Raising a lower bound with dressed operators: 8 electrons in 6 orbitals of carbon suboxide with its C2–C3 and C3–C4 bonds stretched to 2.15 Å

Carbon suboxide (C₃O₂, SMILES O=C=C=C=O, with its heavy atoms numbered from the left), with its C2–C3 and C3–C4 bonds stretched from 1.27 to 2.15 Å. It lies along z. We keep 8 electrons in 6 localized RHF/6-31G* orbitals, and freeze the other 26. Filled in the mean field: 1 = σ(C2–C3), 2 = σ(C3–C4), 3 = px(C3), 4 = py(C3). Empty: 5 = pz(C3), 6 = σ*(C2–C3–C4).

Let a_p and b_p remove an up and a down electron from orbital p, and E_pq = a_p†a_q + b_p†b_q. Then H = Σ h_pq E_pq + ½ Σ (pq|rs) (E_pq E_rs − δ_qr E_ps) is defined by these rounded integrals, with h_pq = h_qp and (pq|rs) = (qp|rs) = (rs|pq). Any others are set to zero. That can drop small repulsion integrals, apart from their mean field, which we add to h. With that and the rounding, this H is only a model of the active space. Energies are in millihartree.
h11 = −2945, h22 = −2945, h33 = −2804, h44 = −2804, h55 = −2997, h66 = −2978, h12 = −145, h15 = −178, h16 = 259, h25 = 178, h26 = 259
(11|11) = 541, (11|22) = 216, (11|33) = 336, (11|44) = 336, (11|55) = 396, (11|66) = 381, (22|22) = 541, (22|33) = 336, (22|44) = 336, (22|55) = 396, (22|66) = 381, (33|33) = 449, (33|44) = 409, (33|55) = 467, (33|66) = 408, (44|44) = 449, (44|55) = 467, (44|66) = 408, (55|55) = 601, (55|66) = 475, (66|66) = 431
(12|12) = 11, (13|13) = 31, (14|14) = 31, (15|15) = 56, (16|16) = 102, (23|23) = 31, (24|24) = 31, (25|25) = 56, (26|26) = 102, (34|34) = 20, (35|35) = 22, (36|36) = 54, (45|45) = 22, (46|46) = 54, (56|56) = 96
(11|12) = −3, (11|15) = −7, (11|16) = 86, (11|26) = −71, (11|56) = −102, (22|12) = −3, (22|16) = −71, (22|25) = 7, (22|26) = 86, (22|56) = 102, (33|12) = 33, (33|15) = 45, (33|16) = −72, (33|25) = −45, (33|26) = −72, (44|12) = 33, (44|15) = 45, (44|16) = −72, (44|25) = −45, (44|26) = −72, (55|12) = 36, (55|15) = 62, (55|16) = −81, (55|25) = −62, (55|26) = −81, (66|12) = 17, (66|15) = 22, (66|16) = −37, (66|25) = −22, (66|26) = −37
(12|15) = 16, (12|16) = −24, (12|25) = −16, (12|26) = −24, (13|23) = 18, (13|35) = 6, (13|36) = −30, (14|24) = 18, (14|45) = 6, (14|46) = −30, (15|16) = −55, (15|26) = −16, (15|56) = −22, (16|25) = 16, (16|26) = 4, (16|56) = −35, (23|35) = −6, (23|36) = −30, (24|45) = −6, (24|46) = −30, (25|26) = 55, (25|56) = −22, (26|56) = 35

E₀ is the lowest energy of this finite-basis H for 8 electrons with total spin 0. ⟨H⟩ is linear in the moments γ_pq = ⟨E_pq⟩ and Γ(pq|rs) = ⟨E_pq E_rs⟩ − δ_qr γ_ps, the spin-free one- and two-electron reduced density matrices (RDMs). As H is real, we can take the state to be real, with γ_pq = γ_qp and Γ(pq|rs) = Γ(rs|pq) = Γ(qp|sr). Minimizing ⟨H⟩ over all values of the moments that meet a chosen set of necessary conditions is a semidefinite program, and gives a lower bound (the variational 2-RDM method, or bootstrap).

Our operators are the excitations E_pq, the triplet excitations M_pq = √6 b_p†a_q, the singlet pairs S_pq = b_q a_p + b_p a_q, the triplet pairs T_pq = √6 a_q a_p, the hole pairs S† and T†, and c_p = √2 a_p and c†. The square roots only clear fractions. Averaging a state over all directions of its spin leaves γ and Γ unchanged, so we always do so, for trial states too. Then γ and Γ determine the averages of our operators' products. Normal ordering gives
⟨E_pq†E_rs⟩ = δ_pr γ_qs + Γ(qp|rs)
⟨S_pq†S_rs⟩ = Γ(pr|qs) + Γ(ps|qr)
For holes, add 2δ_pq w_rs + 2δ_rs w_pq − δ_ps w_rq − δ_rq w_ps to each Γ(pq|rs), where w = δ − γ.

The N-representability conditions that we impose are:
- Sum rules, two for the number of electrons and one for the total spin: Σ γ_pp = 8, Σ_r Γ(pq|rr) = 7γ_pq and Σ_r Γ(pr|rq) = −2γ_pq.
- Box bounds: 0 ≤ γ_pp ≤ 2, 0 ≤ Γ(pp|qq) ≤ 4, and any other γ is within ±1 and Γ within ±2.
- ⟨A†A⟩ ≥ 0 for each single operator A above.
- The square O†O has ⟨O†O⟩ ≥ 0 for every real combination O of the operators in a chosen basis, so that their moment matrix ⟨A†B⟩ is positive semidefinite. It has a block for each type of operator, and the constant 1 counts as type E. Complete blocks give the P (S, T), Q (S†, T†) and G (E, M) conditions.

This H is small enough to diagonalize, so we do that first. To make a trial state, we take the main kets of the exact lowest state, and optimize and round their amplitudes. This trial state, which we don't normalize, gives an upper bound. In its kets, pq creates the singlet pair a_p†b_q† + a_q†b_p†, and pp creates a_p†b_p†.
ψ = 200|11 22 34 66⟩ − 25|11 22 34 55⟩ − 7|11 34 55 66⟩ − 7|22 34 55 66⟩ − 5|11 26 34 55⟩ − 5|16 22 34 55⟩ − 3|11 25 34 66⟩ + 3|15 22 34 66⟩
Its energy is U ≈ −13850.131. The orbitals hold 2.00, 2.00, 1.00, 1.00, 0.04 and 1.97 electrons, each rounded separately. By the gap we mean U minus the lower bound, and by a gain or loss a rise or fall of the lower bound. We also solve with complete blocks beforehand, and use that bound and E₀ to judge our progress and decide when to stop.

We start with these operators in the basis:
Complete blocks: M, T, T†
The bound is then −14457.

The solver's cost grows with the size of the moment matrix, so here we add dressed operators: fixed combinations of up to 4 terms, each of which takes only one row. To find candidates, we take the matrix that each block would have if it were complete, as 1 − θ times its value at the minimizer plus θ times its value in ψ. We search it for small submatrices with a negative eigenvalue, and round the lowest eigenvectors of the most promising. There are three ways to use each: imposing only its own square, adding it to the basis as one operator, so that it can mix with the others in its block, and adding each of its terms separately. Each way includes the one before. At each step we try each candidate as one operator, and keep the one that gains most. Afterwards we compare the three ways for the winner and a random sample of the others. Choices are made before rounding, and ties or very near ties are broken arbitrarily. Gains, losses and computed bounds follow from the rounded gaps, so a very small gain or loss shows as zero. Moments, matrix entries, weights and other diagnostics are each rounded from unrounded values, so they can disagree in the last digits, or show as zero when small. Numbers are computed in floating point unless they are called proved. Proved bounds are rounded outwards, and the windows between them come from the printed numbers. By the minimizer we mean the optimal moments, taken near their analytic centre if they aren't unique.

The dual solution is a certificate: it writes ⟨H⟩ as the bound plus nonnegative terms, such as weighted squares. A term's slack is its value in ψ, so the slacks add up to the gap and show where the bound, or ψ, falls short. In a tight certificate, an operator's square can therefore have a large weight only if the operator nearly annihilates ψ. A certificate's split into squares isn't unique, so squares that we quote in different places can come from different splits. If a square averages to −v at the minimizer, forcing it up to zero should raise the bound by about kv²/2, where k is its stiffness. A new operator often gains more than that, since it allows other squares too. One extra solve gives the stiffness of every square: 1/k = gᵀ(∇²Φ)⁻¹g, where g is the gradient of that average with respect to the independent moments, and Φ = −μ Σ log det is the interior-point solver's barrier, summed over the blocks and scalar inequalities, at the central path's point with μ = gap/200.

Step 1. The gap is 607. We try 13 candidates, and show 4.
Terms with most slack, taking at most one from each block: the square of M56 − 0.96 M16 + 0.96 M26 − 0.79 M65 + … with weight 13 has 113.
The off-diagonal moments that lower the minimizer's energy most, relative to ψ, are Γ(11|56) = 0.65 (0.00 in ψ; coefficient −204 in ⟨H⟩, counting every term with this moment), Γ(22|56) = −0.65 (0.00 in ψ; coefficient 204 in ⟨H⟩), Γ(11|16) = −0.56 (0.01 in ψ; coefficient 172 in ⟨H⟩) and Γ(22|26) = −0.56 (0.01 in ψ; coefficient 172 in ⟨H⟩).
The minimizer has Γ(25|52) = −0.90 (−0.04 in ψ; coefficient 56 in ⟨H⟩), γ22 = 1.33 (2.00 in ψ), Γ(25|25) = −0.59 (−0.07 in ψ; coefficient 56 in ⟨H⟩), γ55 = 1.33, Γ(25|26) = −0.51, Γ(25|62) = −0.23 and Γ(26|62) = −0.87. For O = E25 + 0.9 E52 + 0.8 E62,
⟨O†O⟩ = [γ55 + Γ(25|52)] + 0.81[γ22 + Γ(25|52)] + 0.64[γ22 + Γ(26|62)] + 1.8Γ(25|25) + 1.6Γ(25|26) + 1.44Γ(25|62) = 0.43 + 0.35 + 0.29 − 1.06 − 0.82 − 0.33 = −1.14, against 1.5 in ψ.
θ | O | ⟨O†O⟩ | in ψ | k | kv²/2 | gain from its square | as one operator | as separate terms
0 | E25 + 0.9 E52 + 0.8 E62 | −1.1 | 1.5 | 60 | 36 | 25 | 25 | 28
0.7 | E11 − E22 − 0.8 E65 | −2.3 | 0.04 | 100 | 265 | 119 | 119 | 120
0.7 | S33 + S44 − 0.9 S25 + 0.6 S55 | −1.6 | 0.06 | 5.6 | 7 | 8 | 8 | 10
0 | S11† + S16† − 0.9 S15† | −5.1 | <0.01 | 54 | 702 | 240 | 240 | 294
We keep S11† + S16† − 0.9 S15†. Since S15† puts an electron into the nearly full σ(C2–C3), it nearly annihilates ψ, and its square averages to only 0.0009 there.

Step 2. The gap is 367. We try 13 candidates, and show 6.
Slack in each block or other part of the certificate, leaving out any that rounds to zero: single operators 33, M 292, T† 42.
Off the diagonal, the energy is lowered most by Γ(22|56) = −0.61 (0.00 in ψ; coefficient 204 in ⟨H⟩), Γ(11|56) = 0.56 (0.00 in ψ; coefficient −204 in ⟨H⟩) and Γ(56|65) = −1.08 (−0.01 in ψ; coefficient 96 in ⟨H⟩).
The minimizer has Γ(22|22) = 0.67 (1.99 in ψ) and Γ(22|66) = 1.47 (3.93 in ψ). For A = S22†, B = S26† and C = S25†,
⟨A†A⟩ = 4 − 4γ22 + 2Γ(22|22) = 0
⟨A†B⟩ = −2γ26 + 2Γ(22|26) = −1.18, ⟨B†B⟩ = 2 − γ22 − γ66 + Γ(22|66) + Γ(26|62) = 0
⟨A†C⟩ = −2γ25 + 2Γ(22|25) = −0.79, ⟨B†C⟩ = −γ56 + Γ(22|56) + Γ(25|62) = −0.85, ⟨C†C⟩ = 2 − γ22 − γ55 + Γ(22|55) + Γ(25|52) = 0.19
So O = A + B + 0.8C has ⟨O†O⟩ = −4.9, against less than 0.01 in ψ.
θ | O | ⟨O†O⟩ | in ψ | k | kv²/2 | gain from its square | as one operator | as separate terms
0 | S22 + S26 + 0.9 S25 + 0.6 S66 | −4.1 | 7.3 | 17 | 143 | 51 | 51 | 67
0.7 | S33 + S44 − 0.8 S25 + 0.6 S55 | −2.3 | 0.05 | 6.8 | 18 | 11 | 11 | 13
0 | S22† + S26† + 0.8 S25† | −4.9 | <0.01 | 66 | 792 | 238 | 238 | 261
0.7 | S22† + 0.8 S26† + 0.7 S25† + 0.6 S66† | −5.7 | 0.02 | 56 | 910 | 268 | 271 | 298
0 | S22† + 0.9 S66† | −2.1 | 0.09 | 140 | 309 | 118 | 166 | 199
0 | S22† + 0.9 S66† + 0.6 S55† | −3.9 | 0.80 | 43 | 327 | 121 | 169 | 236
We keep S22† + 0.8 S26† + 0.7 S25† + 0.6 S66†. Since S66† puts an electron into the nearly full σ*(C2–C3–C4), it nearly annihilates ψ, and its square averages to only 0.061 there.

Step 3. The gap is 95.5. We try 10 candidates, and show 6.
Terms with most slack: the square of M64 − 0.79 M24 − 0.67 M14 − 0.62 M46 + … with weight 14 has 27.
Off the diagonal, the energy is lowered most by Γ(56|56) = −0.57 (−0.24 in ψ; coefficient 96 in ⟨H⟩), Γ(11|56) = 0.11 (0.00 in ψ; coefficient −204 in ⟨H⟩) and Γ(34|43) = −0.10 (1.00 in ψ; coefficient 20 in ⟨H⟩).
The minimizer has Γ(34|34) = −0.61 (0.00 in ψ; coefficient 20 in ⟨H⟩), γ11 = 1.84, γ33 = 1.16, γ44 = 1.16, Γ(11|11) = 1.77, Γ(13|13) = −0.20, Γ(14|14) = −0.20, Γ(33|33) = 0.68 and Γ(44|44) = 0.68. For O = S33† + S44† + 0.8 S11†,
⟨O†O⟩ = [4 − 4γ33 + 2Γ(33|33)] + [4 − 4γ44 + 2Γ(44|44)] + 0.64[4 − 4γ11 + 2Γ(11|11)] + 4Γ(34|34) + 3.2Γ(13|13) + 3.2Γ(14|14) = 0.72 + 0.72 + 0.12 − 2.44 − 0.64 − 0.64 = −2.16, against less than 0.01 in ψ.
θ | O | ⟨O†O⟩ | in ψ | k | kv²/2 | gain from its square | as one operator | as separate terms
0 | E65 + 0.8 E15 − 0.5 E61 + 0.3 E56 | −0.34 | 0.084 | 72 | 4.2 | 5.5 | 5.5 | 5.6
0.7 | E65 + 0.9 E15 − 0.5 E61 + 0.2 E56 | −0.34 | 0.028 | 71 | 4.1 | 5.3 | 5.3 | 5.6
0.7 | E15 + 0.6 E65 − 0.5 E61 | −0.19 | 0.016 | 180 | 3.2 | 3.8 | 3.8 | 4.3
0 | S55 + 0.8 S33 + 0.8 S44 + 0.6 S66 | −1.6 | 0.91 | 8.0 | 10 | 8.5 | 8.5 | 8.8
0 | S33† + S44† + 0.8 S66† + 0.7 S11† | −4.1 | 0.06 | 7.1 | 60 | 18.2 | 19.3 | 46.2
0 | S33† + S44† + 0.8 S11† | −2.2 | <0.01 | 10 | 24 | 10.0 | 15.8 | 31.9
We keep S33† + S44† + 0.8 S66† + 0.7 S11†.

Step 4. The gap is 76.2. We try 12 candidates, and show 5.
Slack by part: single operators 1, M 73, S† 2.
The minimizer has Γ(11|66) = 3.30 (3.93 in ψ), Γ(12|62) = 0.087 (0.00 in ψ; coefficient −48 in ⟨H⟩), Γ(22|22) = 1.83 (1.99 in ψ), γ11 = 1.87, γ22 = 1.892, γ66 = 1.76 and Γ(16|61) = −1.67. For O = S16† − 0.8 S22†,
⟨O†O⟩ = [2 − γ11 − γ66 + Γ(11|66) + Γ(16|61)] + 0.64[4 − 4γ22 + 2Γ(22|22)] − 3.2Γ(12|62) = 0.00 + 0.06 − 0.28 = −0.22, against 0.011 in ψ.
θ | O | ⟨O†O⟩ | in ψ | k | kv²/2 | gain from its square | as one operator | as separate terms
0 | E15 + 0.7 E65 − 0.6 E61 | −0.17 | 0.022 | 150 | 2.2 | 2.5 | 2.5 | 3.2
0 | E65 + 0.7 E15 − 0.5 E61 + 0.3 E56 | −0.26 | 0.082 | 99 | 3.3 | 4.7 | 4.7 | 4.8
0 | S66† + 0.9 S11† + 0.4 S55† | −0.67 | 0.23 | 41 | 9.2 | 9.7 | 36.1 | 48.9
0.7 | S16† − 0.6 S22† − 0.5 S33† | −0.47 | 0.008 | 33 | 3.6 | 1.7 | 5.4 | 20.1
0 | S16† − 0.8 S22† | −0.22 | 0.011 | 140 | 3.4 | 4.8 | 18.1 | 20.1
We keep S66† + 0.9 S11† + 0.4 S55†.

Step 5. The gap is 40.1. We try 12 candidates, and show 6.
Terms with most slack: the square of M23 + 0.47 M13 + 0.27 M36 − 0.2 M32 + … with weight 30 has 12; the square of S11† + 0.56 S66† − 0.48 S22† − 0.38 S26† + … with weight 39 has 3.7.
Off the diagonal, the energy is lowered most by Γ(34|43) = 0.05 (1.00 in ψ; coefficient 20 in ⟨H⟩), Γ(22|56) = −0.07 (0.00 in ψ; coefficient 204 in ⟨H⟩), Γ(56|56) = −0.37 (−0.24 in ψ; coefficient 96 in ⟨H⟩) and Γ(15|16) = 0.09 (0.00 in ψ; coefficient −110 in ⟨H⟩).
The minimizer has Γ(22|66) = 3.43 (3.93 in ψ) and Γ(11|66) = 3.45 (3.93 in ψ). For A = S16† and B = S26†,
⟨A†A⟩ = 2 − γ11 − γ66 + Γ(11|66) + Γ(16|61) = 0
⟨A†B⟩ = −γ12 + Γ(12|66) + Γ(16|62) = 0.057, ⟨B†B⟩ = 2 − γ22 − γ66 + Γ(22|66) + Γ(26|62) = 0
So O = A − B has ⟨O†O⟩ = −0.11, against 0 in ψ.
θ | O | ⟨O†O⟩ | in ψ | k | kv²/2 | gain from its square | as one operator | as separate terms
0 | E15 − 0.8 E25 − 0.6 E61 | −0.092 | 0.019 | 250 | 1.1 | 1.5 | 1.5 | 1.7
0.7 | E15 − 0.8 E25 − 0.5 E61 | −0.084 | 0.015 | 300 | 1.1 | 1.5 | 1.5 | 1.7
0 | S16† − 0.7 S22† − 0.4 S44† | −0.34 | 0.010 | 40 | 2.3 | 1.1 | 3.5 | 18.0
0 | S16† − S26† | −0.11 | 0 | 380 | 2.3 | 3.8 | 10.6 | 26.8
0 | S11† − S56† + 0.9 S16† − 0.8 S26† | −0.54 | 0.004 | 32 | 4.7 | 6.2 | 16.2 | 29.5
0 | S56† − 0.9 S11† − 0.8 S16† | −0.29 | 0.001 | 82 | 3.4 | 3.9 | 8.2 | 15.5
We keep S11† − S56† + 0.9 S16† − 0.8 S26†. The operator S26† − S16† puts an electron into the combination of orbitals φ2 − φ1 (where φ_p is orbital p), which already holds 2.00 electrons. So its square averages to 0 in ψ, against 0.0024 for S26† alone.

Step 6. The gap is 23.92. We try 9 candidates, and show 4.
Terms with most slack: the square of M23 + 0.66 M13 + 0.33 M35 − 0.28 M63 + … with weight 28 has 7.
Off the diagonal, the energy is lowered most by Γ(34|43) = 0.20 (1.00 in ψ; coefficient 20 in ⟨H⟩), Γ(11|56) = 0.05 (0.00 in ψ; coefficient −204 in ⟨H⟩), γ26 = −0.009 (0.008 in ψ; coefficient 518 in ⟨H⟩) and Γ(13|63) = 0.14 (0.00 in ψ; coefficient −60 in ⟨H⟩).
The minimizer has Γ(22|66) = 3.639 (3.93 in ψ), Γ(22|26) = −0.035 (0.01 in ψ; coefficient 172 in ⟨H⟩), Γ(22|22) = 1.915 (1.99 in ψ), γ22 = 1.956, γ26 = −0.009, γ66 = 1.853 and Γ(26|62) = −1.825. For O = S22† + S26†,
⟨O†O⟩ = [4 − 4γ22 + 2Γ(22|22)] + [2 − γ22 − γ66 + Γ(22|66) + Γ(26|62)] + 2[2Γ(22|26) − 2γ26] = 0.006 + 0.005 − 0.104 = −0.093, against 0.0004 in ψ.
θ | O | ⟨O†O⟩ | in ψ | k | kv²/2 | gain from its square | as one operator | as separate terms
0 | E65 − 0.45 E11 + 0.45 E22 + 0.2 E56 | −0.029 | 0.018 | 800 | 0.34 | 0.48 | 0.48 | 0.61
0.7 | S56 − 0.3 S25 − 0.16 S15 − 0.01 S16 | −0.012 | 0.0048 | 1700 | 0.12 | 0.22 | 0.22 | 0.23
0 | S22† + S26† | −0.093 | 0.0004 | 230 | 1.0 | 1.24 | 4.70 | 11.20
0 | S16† − 0.8 S22† − 0.4 S33† − 0.4 S44† | −0.53 | 0.011 | 20 | 2.8 | 2.34 | 9.03 | 14.27
We keep S16† − 0.8 S22† − 0.4 S33† − 0.4 S44†.

Step 7. The gap is 14.89. We try 7 candidates, and show 4.
Slack by part: single operators 0.2, M 12.2, S† 1.9, T† 0.6.
The minimizer has Γ(15|56) = −0.016 (−0.008 in ψ; coefficient −44 in ⟨H⟩), Γ(56|65) = −0.018 (−0.008 in ψ; coefficient 96 in ⟨H⟩), γ55 = 0.047, γ66 = 1.92, Γ(15|51) = −0.039, Γ(15|65) = 0.04 and Γ(56|56) = −0.258. For O = E65 + 0.6 E15 + 0.1 E56,
⟨O†O⟩ = [γ55 + Γ(56|65)] + 0.36[γ55 + Γ(15|51)] + 0.01[γ66 + Γ(56|65)] + 1.2Γ(15|56) + 0.2Γ(56|56) + 0.12Γ(15|65) = 0.0290 + 0.0029 + 0.0190 − 0.0192 − 0.0516 + 0.0048 = −0.0151, against 0.0018 in ψ.
θ | O | ⟨O†O⟩ | in ψ | k | kv²/2 | gain from its square | as one operator | as separate terms
0 | E65 + 0.6 E15 + 0.1 E56 | −0.015 | 0.0018 | 1300 | 0.15 | 0.25 | 0.25 | 0.28
0 | S12† − 0.8 S26† + 0.3 S33† + 0.3 S44† | −0.18 | 0.002 | 62 | 1.0 | 1.06 | 3.93 | 11.93
0 | S12† + 0.2 S33† + 0.2 S44† | −0.067 | 0 | 200 | 0.45 | 0.50 | 1.97 | 6.60
0 | S26† − 0.1 S33† − 0.1 S44† | −0.041 | 0.0024 | 2000 | 1.7 | 1.58 | 4.33 | 6.79
We keep S26† − 0.1 S33† − 0.1 S44†.

Step 8. The gap is 10.56. We try 10 candidates, and show 4.
The minimizer has Γ(13|23) = −0.09 (0.00 in ψ; coefficient 36 in ⟨H⟩) and Γ(14|24) = −0.09 (0.00 in ψ; coefficient 36 in ⟨H⟩). For A = S12†, B = S16†, C = S33† and D = S44†,
⟨A†A⟩ = 2 − γ11 − γ22 + Γ(11|22) + Γ(12|21) = 0.01
⟨A†B⟩ = −γ26 + Γ(11|26) + Γ(12|61) = 0.002, ⟨B†B⟩ = 2 − γ11 − γ66 + Γ(11|66) + Γ(16|61) = 0.00
⟨A†C⟩ = 2Γ(13|23) = −0.19, ⟨B†C⟩ = 2Γ(13|63) = 0.10, ⟨C†C⟩ = 4 − 4γ33 + 2Γ(33|33) = 1.18
⟨A†D⟩ = 2Γ(14|24) = −0.19, ⟨B†D⟩ = 2Γ(14|64) = 0.10, ⟨C†D⟩ = 2Γ(34|34) = −0.45, ⟨D†D⟩ = 4 − 4γ44 + 2Γ(44|44) = 1.18
So O = A − 0.6B + 0.3C + 0.3D has ⟨O†O⟩ = −0.16, against 0.001 in ψ.
θ | O | ⟨O†O⟩ | in ψ | k | kv²/2 | gain from its square | as one operator | as separate terms
0 | E65 + 0.3 E15 + 0.1 E56 | −0.011 | 0.0023 | 2900 | 0.18 | 0.33 | 0.33 | 0.34
0.7 | E65 + 0.4 E15 + 0.1 E56 | −0.011 | 0.0021 | 2400 | 0.15 | 0.31 | 0.31 | 0.34
0.7 | S55 + 0.2 S33 + 0.2 S44 + 0.12 S66 | −0.056 | 0.020 | 74 | 0.12 | 0.14 | 0.14 | 0.47
0 | S12† − 0.6 S16† + 0.3 S33† + 0.3 S44† | −0.16 | 0.001 | 89 | 1.1 | 1.21 | 4.48 | 7.75
We keep S12† − 0.6 S16† + 0.3 S33† + 0.3 S44†.

Step 9. The gap is 6.08. We try 11 candidates, and show 5.
Terms with most slack: the square of S66† − 0.93 S26† − 0.63 S16† + 0.58 S22† + … with weight 42 has 1.3; the square of M35 + 0.95 M13 + 0.62 M23 − 0.21 M63 + … with weight 10 has 1.2.
The minimizer has γ55 = 0.0289 (0.041 in ψ), γ66 = 1.96, Γ(56|56) = −0.217 and Γ(56|65) = −0.0090. For O = E65 + 0.1 E56,
⟨O†O⟩ = [γ55 + Γ(56|65)] + 0.01[γ66 + Γ(56|65)] + 0.2Γ(56|56) = 0.0199 + 0.0195 − 0.0434 = −0.0040, against 0.0037 in ψ.
θ | O | ⟨O†O⟩ | in ψ | k | kv²/2 | gain from its square | as one operator | as separate terms
0 | E65 + 0.1 E56 | −0.0040 | 0.0037 | 7800 | 0.06 | 0.16 | 0.16 | 0.17
0 | S55 + 0.1 S33 + 0.1 S44 + 0.1 S66 | −0.043 | 0.022 | 370 | 0.34 | 0.33 | 0.33 | 0.51
0 | S55 + 0.1 S33 + 0.1 S66 | −0.023 | 0.022 | 380 | 0.10 | 0.04 | 0.04 | 0.15
0 | S16† − 0.7 S11† − 0.2 S33† − 0.2 S44† | −0.068 | 0.010 | 530 | 1.2 | 1.34 | 3.08 | 3.40
0.7 | S16† + 0.6 S22† − 0.2 S33† − 0.2 S44† | −0.058 | 0.0001 | 490 | 0.82 | 0.99 | 3.00 | 3.27
We keep S16† − 0.7 S11† − 0.2 S33† − 0.2 S44†.

Step 10. The gap is 3.00. We try 12 candidates, and show 6.
Slack by part: single operators 0.15, M 2.48, S† 0.20, T† 0.17.
Terms with most slack: the square of M35 + 0.49 M23 − 0.11 M53 + 0.09 M45 + … with weight 13 has 1.2.
The minimizer has Γ(22|55) = 0.069 (0.075 in ψ) and γ15 = 0.032 (0.028 in ψ; coefficient −356 in ⟨H⟩). For A = S25†, B = S11†, C = S15† and D = S55†,
⟨A†A⟩ = 2 − γ22 − γ55 + Γ(22|55) + Γ(25|52) = 0
⟨A†B⟩ = 2Γ(12|15) = −0.0019, ⟨B†B⟩ = 4 − 4γ11 + 2Γ(11|11) = 0.005
⟨A†C⟩ = −γ12 + Γ(12|55) + Γ(15|52) = −0.0008, ⟨B†C⟩ = −2γ15 + 2Γ(11|15) = 0.0022, ⟨C†C⟩ = 2 − γ11 − γ55 + Γ(11|55) + Γ(15|51) = 0.001
⟨A†D⟩ = −2γ25 + 2Γ(25|55) = 0.076, ⟨B†D⟩ = 2Γ(15|15) = −0.141, ⟨C†D⟩ = −2γ15 + 2Γ(15|55) = −0.067, ⟨D†D⟩ = 4 − 4γ55 + 2Γ(55|55) = 3.90
So O = A − 0.4B − 0.4C − 0.04D has ⟨O†O⟩ = −0.0027, against 0.00010 in ψ.
θ | O | ⟨O†O⟩ | in ψ | k | kv²/2 | gain from its square | as one operator | as separate terms
0 | E55 − 0.8 E33 − 0.8 E44 + 0.8 E66 | −0.020 | 0.016 | 97 | 0.02 | 0.06 | 0.06 | 0.06
0 | E65 + 0.4 E15 + 0.12 E56 | −0.0052 | 0.0017 | 7900 | 0.11 | 0.11 | 0.11 | 0.11
0 | S55 + 0.6 S33 + 0.6 S44 + 0.1 S66 | −0.43 | 0.022 | 10 | 0.92 | 0.75 | 0.75 | 1.58
0.7 | S55 + 0.7 S33 + 0.7 S44 + 0.1 S66 | −0.49 | 0.022 | 6.1 | 0.73 | 0.64 | 0.64 | 1.58
0 | S55 + 0.2 S33 + 0.1 S66 | −0.040 | 0.022 | 68 | 0.05 | 0.00 | 0.00 | 0.18
0 | S25† − 0.4 S11† − 0.4 S15† − 0.04 S55† | −0.0027 | 0.00010 | 14000 | 0.05 | 0.10 | 0.16 | 0.32
We keep S55 + 0.6 S33 + 0.6 S44 + 0.1 S66. To see why S55 and S66 go together, note that S55|11 22 34 55⟩ = S66|11 22 34 66⟩. These kets have amplitudes −25 and 200 in ψ, so they cancel in S55 + 0.12 S66. Its square averages to 0.020 in ψ, against 0.081 for S55 alone.

Step 11. The gap is 2.251. We try 11 candidates, and show 5.
The minimizer has Γ(56|65) = −0.0115 (−0.0081 in ψ; coefficient 96 in ⟨H⟩), Γ(56|56) = −0.254 (−0.245 in ψ; coefficient 96 in ⟨H⟩), γ55 = 0.0397 (0.0412 in ψ) and γ66 = 1.95. For O = E65 + 0.13 E56,
⟨O†O⟩ = [γ55 + Γ(56|65)] + 0.0169[γ66 + Γ(56|65)] + 0.26Γ(56|56) = 0.0282 + 0.0328 − 0.0660 = −0.0050, against 0.0025 in ψ.
θ | O | ⟨O†O⟩ | in ψ | k | kv²/2 | gain from its square | as one operator | as separate terms
0 | E65 + 0.13 E56 | −0.0050 | 0.0025 | 20000 | 0.25 | 0.261 | 0.261 | 0.262
0.7 | E65 + 0.5 E15 + 0.11 E56 | −0.0080 | 0.0016 | 6800 | 0.22 | 0.302 | 0.302 | 0.340
0 | S55 + 0.2 S33 + 0.2 S44 + 0.1 S66 | −0.072 | 0.022 | 290 | 0.75 | 0.552 | 0.738 | 0.831
0.7 | S55 + 0.2 S33 + 0.2 S44 + 0.13 S66 | −0.076 | 0.020 | 280 | 0.81 | 0.601 | 0.815 | 0.831
0.7 | S25† − 0.4 S15† + 0.3 S26† − 0.03 S55† | −0.0037 | 0.00001 | 20000 | 0.14 | 0.160 | 0.415 | 0.651
We keep S55 + 0.2 S33 + 0.2 S44 + 0.13 S66.

Step 12. The gap is 1.436. We try 10 candidates, and show 5.
The minimizer has Γ(55|55) = 0.0306 (0.040 in ψ), Γ(11|11) = 1.99, Γ(15|15) = −0.077, Γ(16|16) = 0.01, Γ(56|56) = −0.245 and Γ(66|66) = 1.96. For O = S55 + 0.12 S66 + 0.04 S11,
⟨O†O⟩ = 2Γ(55|55) + 0.0288Γ(66|66) + 0.0032Γ(11|11) + 0.48Γ(56|56) + 0.16Γ(15|15) + 0.0192Γ(16|16) = 0.0612 + 0.0564 + 0.0064 − 0.1176 − 0.0123 + 0.0002 = −0.0057, against 0.015 in ψ.
θ | O | ⟨O†O⟩ | in ψ | k | kv²/2 | gain from its square | as one operator | as separate terms
0 | E65 + 0.4 E15 + 0.1 E56 − 0.03 E52 | −0.0045 | 0.00088 | 7000 | 0.071 | 0.099 | 0.099 | 0.130
0.7 | E65 + 0.12 E56 − 0.02 E51 − 0.02 E52 | −0.0042 | 0.00016 | 9500 | 0.084 | 0.124 | 0.124 | 0.132
0 | S55 + 0.1 S66 + 0.04 S11 + 0.04 S22 | −0.010 | 0.013 | 2800 | 0.14 | 0.109 | 0.295 | 0.369
0 | S55 + 0.12 S66 + 0.04 S11 | −0.0057 | 0.015 | 3800 | 0.062 | 0.050 | 0.159 | 0.168
0 | S25† − 0.2 S33† − 0.2 S44† | −0.0046 | 0.00088 | 1500 | 0.016 | 0.019 | 0.551 | 0.711
We keep S25† − 0.2 S33† − 0.2 S44†.

Step 13. The gap is 0.885. We try 8 candidates, and show 4.
Terms with most slack: the square of S55 + 0.14 S66 + 0.08 S33 + 0.08 S44 with weight 29 has 0.59.
The minimizer has Γ(55|55) = 0.0293 (0.040 in ψ), Γ(11|11) = 1.99, Γ(15|15) = −0.079, Γ(16|16) = 0.01, Γ(56|56) = −0.241 and Γ(66|66) = 1.96. For O = S55 + 0.12 S66 + 0.04 S11,
⟨O†O⟩ = 2Γ(55|55) + 0.0288Γ(66|66) + 0.0032Γ(11|11) + 0.48Γ(56|56) + 0.16Γ(15|15) + 0.0192Γ(16|16) = 0.0586 + 0.0564 + 0.0064 − 0.1157 − 0.0126 + 0.0002 = −0.0067, against 0.015 in ψ.
θ | O | ⟨O†O⟩ | in ψ | k | kv²/2 | gain from its square | as one operator | as separate terms
0 | E65 + 0.12 E56 | −0.0032 | 0.0025 | 14000 | 0.072 | 0.082 | 0.082 | 0.084
0 | E65 + 0.12 E56 − 0.02 E52 | −0.0044 | 0.0013 | 13000 | 0.13 | 0.151 | 0.151 | 0.157
0 | S55 + 0.1 S66 + 0.04 S11 + 0.04 S22 | −0.010 | 0.013 | 3500 | 0.18 | 0.136 | 0.291 | 0.347
0 | S55 + 0.12 S66 + 0.04 S11 | −0.0067 | 0.015 | 5700 | 0.13 | 0.087 | 0.182 | 0.189
We keep S55 + 0.1 S66 + 0.04 S11 + 0.04 S22.

Step 14. The gap is 0.594. We try 7 candidates, and show 5.
The minimizer has Γ(34|34) = −0.57 (0.00 in ψ; coefficient 20 in ⟨H⟩). For A = S15†, B = S56†, C = S33† and D = S44†,
⟨A†A⟩ = 2 − γ11 − γ55 + Γ(11|55) + Γ(15|51) = 0.0008
⟨A†B⟩ = −γ16 + Γ(15|56) + Γ(16|55) = −0.0004, ⟨B†B⟩ = 2 − γ55 − γ66 + Γ(55|66) + Γ(56|65) = 0.001
⟨A†C⟩ = 2Γ(13|53) = 0.007, ⟨B†C⟩ = 2Γ(35|36) = 0.006, ⟨C†C⟩ = 4 − 4γ33 + 2Γ(33|33) = 1.175
⟨A†D⟩ = 2Γ(14|54) = 0.007, ⟨B†D⟩ = 2Γ(45|46) = 0.006, ⟨C†D⟩ = 2Γ(34|34) = −1.147, ⟨D†D⟩ = 4 − 4γ44 + 2Γ(44|44) = 1.175
So O = A + 0.9B − 0.4C − 0.4D has ⟨O†O⟩ = −0.010, against 0.0009 in ψ.
θ | O | ⟨O†O⟩ | in ψ | k | kv²/2 | gain from its square | as one operator | as separate terms
0 | E65 + 0.13 E56 − 0.03 E52 | −0.0013 | 0.0013 | 20000 | 0.017 | 0.023 | 0.023 | 0.025
0 | S55 + 0.13 S66 − 0.05 S26 + 0.04 S11 | −0.0012 | 0.010 | 9700 | 0.007 | 0.007 | 0.123 | 0.222
0 | S15† + 0.9 S56† − 0.4 S33† − 0.4 S44† | −0.010 | 0.0009 | 200 | 0.010 | 0.018 | 0.117 | 0.117
0.7 | S15† − 0.3 S33† − 0.3 S44† − 0.1 S66† | −0.0052 | 0.00002 | 840 | 0.011 | 0.015 | 0.117 | 0.117
0 | S15† + 0.6 S26† | −0.00065 | 0 | 60000 | 0.013 | 0.016 | 0.117 | 0.117
We keep S55 + 0.13 S66 − 0.05 S26 + 0.04 S11.

Step 15. The gap is 0.471. We try 8 candidates, and show 4.
Terms with most slack: the square of S55 + 0.11 S66 + 0.07 S33 + 0.07 S44 + … with weight 36 has 0.30.
θ | O | ⟨O†O⟩ | in ψ | k | kv²/2 | gain from its square | as one operator | as separate terms
0.7 | E65 + 0.13 E56 − 0.03 E51 − 0.025 E52 | −0.0017 | 0.00011 | 27000 | 0.039 | 0.062 | 0.062 | 0.070
0 | E65 + 0.6 E15 + 0.5 E25 + 0.1 E56 | −0.0026 | 0.00017 | 13000 | 0.044 | 0.063 | 0.063 | 0.064
0 | S15† + 0.9 S56† − 0.4 S33† − 0.4 S44† | −0.012 | 0.0009 | 260 | 0.019 | 0.022 | 0.099 | 0.099
0 | S15† + 0.6 S26† | −0.00065 | 0 | 73000 | 0.015 | 0.017 | 0.099 | 0.099
We keep S15† + 0.9 S56† − 0.4 S33† − 0.4 S44†.

With 15 dressed operators, the bound is −13850.503 and the gap is 0.372. We stop here to keep the program small. The operators' squares alone would leave a gap of 60.4, and their separate terms (19 operators) would leave 0.281.
For comparison, a greedy search with up to 15 plain operators picks these, with the gap after each: S11†, S22†, S55† and S66† → 261.3; S16† → 136.3; S26† → 70.8; S33† and S44† → 13.82; S12† → 3.46; S33, S44, S55 and S66 → 2.200; S15† → 1.743; S25† → 1.185.

Completing every block, which gives all of P, Q and G, would leave a gap of 0.049. Adding the T1 and T2 conditions as well, ⟨O†O + OO†⟩ ≥ 0 for every cubic O, would leave 0.043.

The sum-of-squares certificate for the conditions that we chose, rounded to rational numbers and verified in exact arithmetic, proves E₀ ≥ −13850.504. These are some of its main squares:
weight | operator | slack
142 | S26† + 0.34 S16† − 0.29 S66† − 0.28 S11† + … | 0.0002
108 | M66 + 0.55 M11 + 0.52 M22 + 0.34 M33 + … | 0.002
77 | M25 − 0.56 M26 + 0.39 M22 + 0.3 M21 + … | 0.007
70 | M15 + 0.6 M16 − 0.36 M11 − 0.31 M12 + … | 0.007
52 | M65 − 0.38 M11 + 0.33 M22 − 0.12 M56 + … | 0.005
17 | M12 + 0.94 M21 − 0.51 M11 − 0.5 M22 + … | 0.001
Note that M65|11 22 34 55⟩ = −M56|11 22 34 66⟩. These kets have amplitudes −25 and 200 in ψ, so they cancel in M65 − 0.12 M56. Its square averages to 0.0075 in ψ, against 0.10 for M65 alone.

With the trial state, we have proved −13850.504 ≤ E₀ ≤ −13850.130, a window of 0.374. Our earlier diagonalization gave E₀ ≈ −13850.174, so the lower bound is off by 0.330 and the upper by 0.044.